N-representability conditions along a potential curve: starting from two C–H σ bonds and one empty orbital of the molecule [CH3][K] with its C–H3, C–H4 and C–H5 bonds stretched to 1.25 Å

We compare three geometries.
A. The molecule CH₃K (SMILES [CH3][K]), with its C–H3, C–H4 and C–H5 bonds stretched from 1.09 to 1.25 Å.
B. The molecule CH₃K, with its C–H3, C–H4 and C–H5 bonds stretched from 1.09 to 1.50 Å.
C. The molecule CH₃K, with its C–H3, C–H4 and C–H5 bonds stretched from 1.09 to 2.15 Å.

We keep 4 electrons in 5 atom-centred combinations of RHF/def2-SVP orbitals, and freeze the other 24. They are 1 = sp(C→H4), 2 = s(H4), 3 = sp(C→H5), 4 = s(H5), 5 = p(K). At C, 1 = p(C→H4) and 3 = p(C→H5).

H = Σ h_pq E_pq + ½ Σ (pq|rs)(E_pq E_rs − δ_qr E_ps), where E_pq = a_p†a_q + b_p†b_q, and a and b annihilate up and down electrons. Our bounds are for this finite model, defined by these rounded integrals, with h_pq = h_qp, (pq|rs) = (qp|rs) = (rs|pq) and all others zero. Repulsion integrals under 3 were replaced by their mean field. All energies are in millihartree. H leaves out the nuclear repulsion and the frozen electrons' energy, which change with the geometry, so only the gaps can be compared between geometries. Each integral is given at A/B/C.
h11 = −1636/−1493/−1223, h22 = −1345/−1255/−1066, h33 = −1634/−1492/−1223, h44 = −1344/−1255/−1066, h55 = −473/−468/−462, h12 = −313/−204/−61, h13 = −140/−116/−27, h14 = −44/−21/2, h15 = 13/15/22, h23 = −44/−21/2, h24 = −27/−15/−6, h25 = 19/27/30, h34 = −312/−204/−61, h35 = −3/−4/−11, h45 = −6/−9/−10
(11|11) = 752/699/602, (11|22) = 452/393/278, (11|33) = 613/580/527, (11|44) = 346/305/232, (11|55) = 146/145/146, (22|22) = 767/715/629, (22|33) = 346/305/232, (22|44) = 240/208/152, (22|55) = 135/133/126, (33|33) = 749/696/598, (33|44) = 451/392/279, (33|55) = 145/144/145, (44|44) = 764/711/622, (44|55) = 130/127/118, (55|55) = 184/184/183
(12|12) = 13/11/7, (13|13) = 61/54/36, (14|14) = 5/3/0, (23|23) = 5/3/0, (34|34) = 13/11/8
(11|12) = −4/−10/−20, (11|13) = 29/22/4, (11|14) = 13/7/0, (11|15) = 6/5/3, (11|23) = 3/0/0, (11|25) = 0/−3/−6, (11|34) = −24/−24/−23, (22|12) = 11/0/−12, (22|13) = 22/16/4, (22|14) = 10/7/0, (22|15) = 0/0/−6, (22|23) = −17/−11/−4, (22|34) = −7/−6/−3, (33|12) = −24/−23/−21, (33|13) = 29/22/4, (33|14) = 3/0/0, (33|15) = 3/0/0, (33|23) = 13/8/0, (33|25) = 0/−3/−5, (33|34) = −5/−12/−21, (33|35) = −5/−4/0, (44|12) = −7/−6/−3, (44|13) = 22/16/4, (44|14) = −17/−11/−4, (44|23) = 10/7/0, (44|34) = 10/0/−13, (44|35) = 0/0/3, (55|13) = −4/−4/−3
(12|13) = 5/3/0, (13|14) = −5/−4/0, (13|23) = −5/−3/0, (13|34) = 4/3/0

We want one set of conditions that bounds the energy E of the lowest singlet well at all three geometries. Which are needed where? The variational 2-RDM (two-electron reduced density matrix) lower bound, or bootstrap, is a semidefinite program. Its unknowns are the one- and two-body moments (expectation values), and it minimizes ⟨H⟩ under conditions that the true state meets. The moments that it finds, the minimizer, need not be those of any state. They can be taken real, and averaged over spin rotations. We start with the sum rules ⟨N⟩ = 4, ⟨E_pq N⟩ = 4⟨E_pq⟩ and ⟨S²⟩ = 0, and with ⟨O†O⟩ ≥ 0 for every O that removes two electrons (the P condition), adds two (Q) or moves one (G). At each step we try further conditions, going on to larger ones, up to a limit, if none gains much. We shortlist them by their results, and from that list keep the cheapest that lowers the largest gap at least three quarters as much as the best.

For orbital 1, say, α1 = a1†a1, β1 = b1†b1, α1′ = 1 − α1, n1 = E11, m1 = 2 − n1, q1 = n1 − 1, S1 is its spin, and s1 projects on single occupation. Numbers are computed in floating point unless they are called proved. Proved bounds are rounded outwards. Unproved energies and gains can be off by 1 in their last digit, as we round them so that they add up. Working uses the printed numbers, an expectation value given without working uses the unrounded moments, and a 0 may be a small number rounded.

The upper bounds come from trial states. Their main configurations are given as the number of electrons in each orbital, with their weights rounded down.
At A, the lowest singlet eigenvector is at −4607.902, with 11110 36.7%, 11020 11.7%, 11200 11.7%, 20110 11.7%, 02110 11.6%, 20020 4.4%.
At B, the lowest singlet eigenvector is at −4020.267, with 11110 41.4%, 11020 13.0%, 02110 13.0%, 11200 9.2%, 20110 9.1%, 02200 3.6%.
At C, the lowest singlet eigenvector is at −3104.158, with 11110 57.9%, 11020 14.2%, 02110 13.3%, 11200 3.6%, 20110 3.5%, 02020 1.4%.

Step 1. P, Q and G leave gaps of 0.997, 1.340 and 4.166.

We look at A. We show a few of the moments, rounded, in units of 10⁻⁵. We mostly pick ones that differ a lot from the trial state's, or that a test below depends on.
moment | meaning | trial state | minimizer
S1·S3 | spin correlation of sp(C→H4) and sp(C→H5) | 1112 | 1424
S1·S4 | spin correlation of sp(C→H4) and s(H5) | −1182 | −1442
S2·S3 | spin correlation of s(H4) and sp(C→H5) | −1173 | −1438
S2·S4 | spin correlation of s(H4) and s(H5) | 1080 | 1419
S3·S4 | spin correlation of sp(C→H5) and s(H5) | −45484 | −45744
E31² | a pair from sp(C→H4) to sp(C→H5) | −633 | −1287
E21E31 | electrons from sp(C→H4) to s(H4) and from sp(C→H4) to sp(C→H5) | 1780 | 1302
Against the trial state, the minimizer changes the terms of H that move no electrons by −1.84. Among the others, it saves most on moving a pair from sp(C→H4) to sp(C→H5) (−0.40).

To find the numbered tests, we scan thousands of simple inequalities at the minimizer, and pick a few that it breaks, favouring short ones with a large estimated gain.

Erdahl's T2 condition is ⟨O†O + OO†⟩ ≥ 0 for any sum O of products of a creator followed by two annihilators. The three-body terms cancel.
(1) This tests the amplitude for moving two electrons from s(H5) to sp(C→H5) and p(K) with the T2 operators u = b3†a3a4, v = b1†a1a4 and w = b4†a3a5, writing (u,v) for ⟨u†v + vu†⟩.
(u,u) = ⟨α3β3′α4 + α3′β3α4′⟩ = ⟨½ s3 + ⅔ S3·S4⟩ = ½(61116) + ⅔(−45744) = 62
(v,v) = ⟨α1β1′α4 + α1′β1α4′⟩ = ⟨½ s1 + ⅔ S1·S4⟩ = ½(61078) + ⅔(−1442) ≈ 29578
(w,w) = ⟨α3β4′α5 + α3′β4α5′⟩ = ⟨¼ − ¼ q3 + ¼ q4 − ¼ q3q4 + ¼ q3n5 − ¼ q4n5 + ⅓ S3·S4 + ⅓ S3·S5 + ⅓ S4·S5⟩ = 25000 − ¼(219) + ¼(−442) − ¼(−38725) + ¼(9) − ¼(−236) + ⅓(−45744) + ⅓(−79) + ⅓(−88) ≈ 19274
(u,v) = ⟨−a1†b3†b1a3⟩ = ⟨⅔ S1·S3⟩ = ⅔(1424) ≈ 949
(u,w) = ⟨−a5†b3†b4a4⟩ = ⟨−½ E34E54⟩ = −½(2063) = −1031.5
(v,w) = 0
For O = 20u − v + w, (O,O) = 400(62) + 29578 + 19274 − 40(949) + 40(−1031.5) − 2(0) = −5568, which is impossible. The trial state gives 15064. Mixing in 5568/20632 ≈ 27% of the trial state would repair it, so alone it can close at most that much of the gap.

We look at B. The unit is now 10⁻⁴.
moment | meaning | trial state | minimizer
S1·S3 | spin correlation of sp(C→H4) and sp(C→H5) | 153 | 218
S2·S4 | spin correlation of s(H4) and s(H5) | 142 | 210
S3·S4 | spin correlation of sp(C→H5) and s(H5) | −4826 | −4859
E42 | an electron from s(H4) to s(H5) | −482 | −470
E31² | a pair from sp(C→H4) to sp(C→H5) | −36 | −126
Against the trial state, the minimizer changes the terms of H that move no electrons by −2.56. Among the others, it saves most on moving a pair from sp(C→H4) to sp(C→H5) (−0.49).

T1 is like T2, but for products of three annihilators.
(2) This tests the amplitude for moving an electron from sp(C→H5) to p(K) with the T1 operators u = b1a3a4, v = a1a3b4 and w = b1a4a5.
(u,u) = ⟨β1α3α4 + β1′α3′α4′⟩ = ⟨¼ + ¼ q1q3 + ¼ q1q4 + ¼ q3q4 − ⅓ S1·S3 − ⅓ S1·S4 + ⅓ S3·S4⟩ = 13
(v,v) = ⟨α1α3β4 + α1′α3′β4′⟩ = ⟨¼ + ¼ q1q3 + ¼ q1q4 + ¼ q3q4 + ⅓ S1·S3 − ⅓ S1·S4 − ⅓ S3·S4⟩ = 3397
(w,w) = ⟨β1α4α5 + β1′α4′α5′⟩ = ⟨¼ − ¼ q1 − ¼ q4 + ¼ q1q4 + ¼ q1n5 + ¼ q4n5 − ⅓ S1·S4 − ⅓ S1·S5 + ⅓ S4·S5⟩ = 2658
(u,v) = ⟨−a1†b4†b1a4⟩ = ⟨⅔ S1·S4⟩ = −151
(u,w) = ⟨a5†a3 − a5†a3β1 − a5†a3α4⟩ = ⟨−⅓ E53q1 − ⅙ E53q4 − ⅙ E13E51 + ⅙ E43E54⟩ = 153
(v,w) = 0
For O = 20u + v − w, (O,O) = 400(13) + 3397 + 2658 + 40(−151) − 40(153) − 2(0) = −905, which is impossible. The trial state gives 2848. So alone it can close at most 905/3753 ≈ 24% of the gap.

We look at C.
moment | meaning | trial state | minimizer
S1·S3 | spin correlation of p(C→H4) and p(C→H5) | 605 | 761
S2·S4 | spin correlation of s(H4) and s(H5) | 606 | 744
E31² | a pair from p(C→H4) to p(C→H5) | −12 | −149
E43² | a pair from p(C→H5) to s(H5) | 1853 | 1766
E42E13 | electrons from s(H4) to s(H5) and from p(C→H5) to p(C→H4) | −3121 | −3321
Against the trial state, the minimizer changes the terms of H that move no electrons by −7.11. Among the others, it saves most on moving a pair from p(C→H4) to p(C→H5) (−0.49).

(3) This tests the amplitude for moving two electrons from s(H4) and p(C→H5) to p(C→H4) and s(H5) with the T1 operators u = b1a3a4, v = a1b3a4 and w = a2a3b3.
(u,u) = ⟨β1α3α4 + β1′α3′α4′⟩ = ⟨¼ + ¼ q1q3 + ¼ q1q4 + ¼ q3q4 − ⅓ S1·S3 − ⅓ S1·S4 + ⅓ S3·S4⟩ = 39
(v,v) = ⟨α1β3α4 + α1′β3′α4′⟩ = ⟨¼ + ¼ q1q3 + ¼ q1q4 + ¼ q3q4 − ⅓ S1·S3 + ⅓ S1·S4 − ⅓ S3·S4⟩ = 3337
(w,w) = ⟨α2α3β3 + α2′α3′β3′⟩ = ⟨½ − ½ s3 + ½ q2q3⟩ = 1262
(u,v) = ⟨−a1†b3†b1a3⟩ = ⟨⅔ S1·S3⟩ = 507
(u,w) = ⟨−a4†b1†b3a2⟩ = ⟨−⅙ E12E43 − ⅓ E42E13⟩ = −153
(v,w) = ⟨−a1†a4†a3a2⟩ = ⟨−⅙ E12E43 + ⅙ E42E13⟩ = −1813
For O = 3u − v − w, (O,O) = 9(39) + 3337 + 1262 − 6(507) − 6(−153) + 2(−1813) = −800, which is impossible. The trial state gives 340.

T2′ extends T2 by letting each of its two squares add its own single annihilators, on any of the same orbitals, to O. Braces limit O to some orbitals. Three sets in braces give the orbitals for each of O's three factors. We can ask that a few orbitals have a positive reduced density matrix, with only the electron numbers and spins that the other orbitals can complete. Its higher moments are new unknowns, shared with any other condition on those orbitals.
A condition's cost is its number of Lagrange multipliers: one for an equation or inequality, and r(r + 1)/2 for each spin block with r rows, which makes 1000 for P, Q and G. Its gain is the rise in the bound when we add it and solve again.
To search for good orbitals for a type of condition, we estimate the gains of many choices at one geometry, solve with up to three of the most promising, and list the best at that geometry. Other candidates may just take the orbitals of a numbered test. In all we solve with 24 conditions, and list 12.
condition | cost | gain at A | gain at B | gain at C | largest gap
(1) alone | 1 | 0.028 | 0.022 | 0.025 | 4.141
(2) alone | 1 | 0.014 | 0.018 | 0.024 | 4.142
(1) with any coefficients | 6 | 0.099 | 0.033 | 0.428 | 3.738
(3) with any coefficients | 6 | 0.001 | 0.000 | 0.437 | 3.729
T1 on {1,3,4} | 37 | 0.025 | 0.046 | 0.456 | 3.710
T2 on {1,2} | 39 | 0.000 | 0.000 | 0.000 | 4.166
T2′ on {1,2} | 81 | 0.000 | 0.000 | 0.000 | 4.166
density matrix of {1,3,4} | 91 | 0.343 | 0.453 | 1.446 | 2.720
(2) for every choice of orbitals | 120 | 0.014 | 0.018 | 0.024 | 4.142
(3) for every choice of orbitals | 120 | 0.000 | 0.000 | 0.347 | 3.819
T1 on {1,2,3,4} | 220 | 0.781 | 0.906 | 1.470 | 2.696
T2′ on {1,2}†{3,4}{4,5} | 321 | 0.174 | 0.187 | 0.785 | 3.381
We keep the density matrix of {1,3,4}, and the gaps become 0.654, 0.887 and 2.720.

Step 2. The largest gap is at C.
moment | meaning | trial state | minimizer
q1 | excess electrons in p(C→H4) | −1255 | −1293
s2 | s(H4) singly occupied | 7803 | 7839
q1q3 | excess electrons in p(C→H4) times excess electrons in p(C→H5) | −113 | −232
q2q3 | excess electrons in s(H4) times excess electrons in p(C→H5) | 104 | 218
E31² | a pair from p(C→H4) to p(C→H5) | −12 | −79

(4) This tests the amplitude for moving an electron from p(C→H4) to s(H4) with the T1 operators u = a1a2b2, v = a1b1a2 and w = a2b2a3.
(u,u) = ⟨α1α2β2 + α1′α2′β2′⟩ = ⟨½ − ½ s2 + ½ q1q2⟩ = 32
(v,v) = ⟨α1β1α2 + α1′β1′α2′⟩ = ⟨½ − ½ s1 + ½ q1q2⟩ = 89
(w,w) = ⟨α2β2α3 + α2′β2′α3′⟩ = ⟨½ − ½ s2 + ½ q2q3⟩ = 1190
(u,v) = ⟨b2†b1 − b2†b1α1 − b2†b1α2⟩ = ⟨−½ E21n2 + ½ E21m1⟩ = 64
(u,w) = ⟨−a3†a1 + a3†a1α2 + a3†a1β2⟩ = ⟨½ E31q2⟩ = 12
(v,w) = ⟨−a3†b2†b1a1⟩ = ⟨−½ E21E31⟩ = −112
For O = 12u − 8v − w, (O,O) = 144(32) + 64(89) + 1190 − 192(64) − 24(12) + 16(−112) = −2874, which is impossible. The trial state gives 590.

(5) X = −q1 − q2, or 2 less the electrons in p(C→H4) and s(H4), takes integer values, so X² ≥ X.
⟨X⟩ = ⟨−q1 − q2⟩ = −(−1293) − 1033 = 260
⟨X²⟩ = ⟨2 − s1 − s2 + 2 q1q2⟩ = 20000 − 7724 − 7839 + 2(−2097) = 243
⟨½X(X − 1)⟩ = ½(243) − ½(260) = −8.5, which is impossible. The trial state gives 10.1. So alone it can close at most 8.5/18.6 ≈ 46% of the gap.

Doublet or quartet limits O to that spin.
We solve with 15 conditions, and list 8.
condition | cost | gain at A | gain at B | gain at C | largest gap
(5) alone | 1 | 0.000 | 0.000 | 0.019 | 2.701
(4) with any coefficients | 6 | 0.013 | 0.002 | 0.105 | 2.615
density matrix of {1,2} | 15 | 0.000 | 0.000 | 0.044 | 2.676
T1 on {1,2,3} | 37 | 0.048 | 0.063 | 0.134 | 2.586
T2 on {1,2} | 39 | 0.000 | 0.000 | 0.000 | 2.720
T2′ on {1,2} | 81 | 0.000 | 0.000 | 0.000 | 2.720
doublet T1 on {1,2,3,4} | 210 | 0.482 | 0.531 | 0.636 | 2.084
T1 on {1,2,3,4} | 220 | 0.482 | 0.531 | 0.636 | 2.084
We keep doublet T1 on {1,2,3,4}, and the gaps become 0.172, 0.356 and 2.084.

Step 3. The largest gap is at C.
moment | meaning | trial state | minimizer
q1q3 | excess electrons in p(C→H4) times excess electrons in p(C→H5) | −113 | −224
q1q4 | excess electrons in p(C→H4) times excess electrons in s(H5) | 97 | 193
q2q3 | excess electrons in s(H4) times excess electrons in p(C→H5) | 104 | 181
E54 | an electron from s(H5) to p(K) | 737 | 809
E31² | a pair from p(C→H4) to p(C→H5) | −12 | −36

We solve with 14 conditions, and list 7.
condition | cost | gain at A | gain at B | gain at C | largest gap
T2 on {1,2} | 39 | 0.000 | 0.000 | 0.000 | 2.084
T2′ on {1,2} | 81 | 0.000 | 0.000 | 0.000 | 2.084
T1 on {3,4}{4,5}{1,3,4} | 101 | 0.000 | 0.000 | 0.013 | 2.071
T1 on {2,3,4,5} | 220 | 0.007 | 0.019 | 0.123 | 1.961
quartet T2 on {1,3,4}†{1,2,3,4}{2,3,4,5} | 465 | 0.059 | 0.107 | 0.294 | 1.790
density matrix of {1,2,3,4} | 475 | 0.167 | 0.346 | 2.050 | 0.034
all of T1 | 875 | 0.116 | 0.219 | 0.770 | 1.314
We keep the density matrix of {1,2,3,4}, and the gaps become 0.005, 0.010 and 0.034.

The non-parallelity error, the largest gap less the smallest, has gone from 3.169 to 0.029. For comparison, P, Q and G would leave 0.065, 0.162 and 1.615 with all of T1 at a cost of 875, or 0.001, 0.007 and 0.386 with all of T2′ at a cost of 10455.

For the conditions that we kept, the Lagrange multipliers write H as a constant plus terms with nonnegative expectation values (a sum-of-squares certificate, too long to print). Rounding them and the trial states, checking in exact arithmetic and rounding the result outwards proves −4607.907 ≤ E(A) ≤ −4607.902, −4020.277 ≤ E(B) ≤ −4020.266 and −3104.193 ≤ E(C) ≤ −3104.158.
Evaluating the certificate in the trial state shows where the remaining gap at C is, rounded so as to add up: 0.010 in P, 0.003 in Q, 0.017 in G, 0.001 in the density matrix of {1,3,4} and 0.003 in the density matrix of {1,2,3,4}. The other condition has under 0.001.